A one-dimensional complex A₄B with contact forces

The real line holds four bosons A of mass 1 and charge −1 and one particle B of mass 2 and charge 6. H = Σpᵢ²/2mᵢ + Σgᵢⱼδ(xᵢ − xⱼ) over ten pairs (ħ = 1), with the charges' products g(AA) = 1 and g(AB) = −6. Is A₄B stable, and where is the bottom E of its spectrum?

Decimal bounds, including those on the margin of stability, are rounded outwards (lower ones down, upper ones up). Percentages come from the printed bounds.

A pair of reduced mass μ has the cusp exp(−κ|x|), with κ = −μg: κ(AA) = −1 × 1/2 = −1/2 and κ(AB) = 6 × 2/3 = 4. So AB is bound at −½ × 4 × 6 = −12.

Hall–Post: the internal kinetic energy is the sum of the pairs' relative ones with weights (mᵢ + mⱼ)/6, and each weight divides that pair's energy. Dropping the AA repulsion leaves E ≥ −4 × 12/(1/2) = −96.

Barta: E is at least the least Hψ/ψ of any positive ψ. The product ψ of the ten cusps cancels every δ, and decays in each gap at the rate a = Σκ of the pairs spanning it. With vᵢ = −∂ᵢ ln ψ/mᵢ, the three orderings up to reflection have
ordering | a | v | Hψ/ψ = −Σ½mv² | probability
AAAAB | 5/2, 6, 21/2, 16 | −5/2, −7/2, −9/2, −11/2, 8 | −25/8 − 49/8 − 81/8 − 121/8 − 64 = −197/2 | 1/13
AAABA | 5/2, 6, 21/2, 5/2 | −5/2, −7/2, −9/2, 4, 5/2 | −25/8 − 49/8 − 81/8 − 16 − 25/8 = −77/2 | 32/65
AABAA | 5/2, 6, 6, 5/2 | −5/2, −7/2, 0, 7/2, 5/2 | −25/8 − 49/8 − 49/8 − 25/8 = −37/2 | 28/65
The least value, in AAAAB, proves E ≥ −197/2 = −98.5000. The probabilities go as 1/Πa, halved for AABAA with no separate mirror image, and averaging gives E ≤ −69/2 = −34.5000.

The v need not be a gradient. Squaring ∂ᵢ + mᵢvᵢ proves E ≥ −max Σ½mv² whenever the separation speeds of two neighbours, before and after their exchange, add up to at least −2g: −2 for AA and 12 for AB. The optimum rounds to this, with v reversed and negated in mirror images.
ordering | v | Σ½mv²
AAAAB | −1.02, −2.02, −3.02, −4.02, 5.04 | 40.6024
AAABA | −2.5, −3.5, −4.5, 2.52, 5.46 | 40.6312
AABAA | −3.98, −4.98, 0, 4.98, 3.98 | 40.6408
In AAABA, for instance, AA has 2 × (−1) = −2, AB has 7.02 + 4.98 = 12 with AABAA and BA has 2.94 + 9.06 = 12 with AAAAB. Hence E ≥ −40.6408.

For an upper bound, let the rate in a gap depend freely on the two groups that it separates: a = 3.6 for A–A₃B, 13.2 for B–A₄, 7.2 for A₂–A₂B and 10.5 for AB–A₃.
ordering | probability, rounded to sum to 1 | v | Σ½mv² | contacts Σga
AAAAB | 0.1362 | −3.6, −3.6, −3.3, −2.7, 6.6 | 65.61 | 3.6 + 7.2 + 10.5 − 79.2 = −57.9
AAABA | 0.4995 | −3.6, −3.6, −3.3, 3.45, 3.6 | 36.79 | 3.6 + 7.2 − 63 − 21.6 = −73.8
AABAA | 0.3643 | −3.6, −3.6, 0, 3.6, 3.6 | 25.92 | 3.6 − 43.2 − 43.2 + 3.6 = −79.2
The unrounded entries give E ≤ −36.8449, and sums of 3, 8 and 24 such functions, with identical particles told apart and then symmetrized, give −37.7810, −37.9531 and −38.0508 (10 s).

Against E ≤ −38.0508, relative gaps are 152% for Hall–Post, 159% for Barta and 6.8% for the unrounded v, whose bound is −40.6266 (10 ms). Dropping the AA repulsion lowers that to −51.447. Uncertified, the optimum's multipliers (and the trial state) give probability 0.470 (0.494) to AAABA, 0.276 (0.332) to AABAA and 0.254 (0.174) to AAAAB, while ⟨δ⟩ is 1.46 (1.73) for AA and 3.75 (3.61) for AB.

The same bound on the fragments gives thresholds of at least −32.3734 for A + A₃B, at least −22.8372 for A₂ + A₂B, −12 for AB + A₃ and 0 for B + A₄. So A₄B is stable, by at least 5.6774, or about 15% of |E|.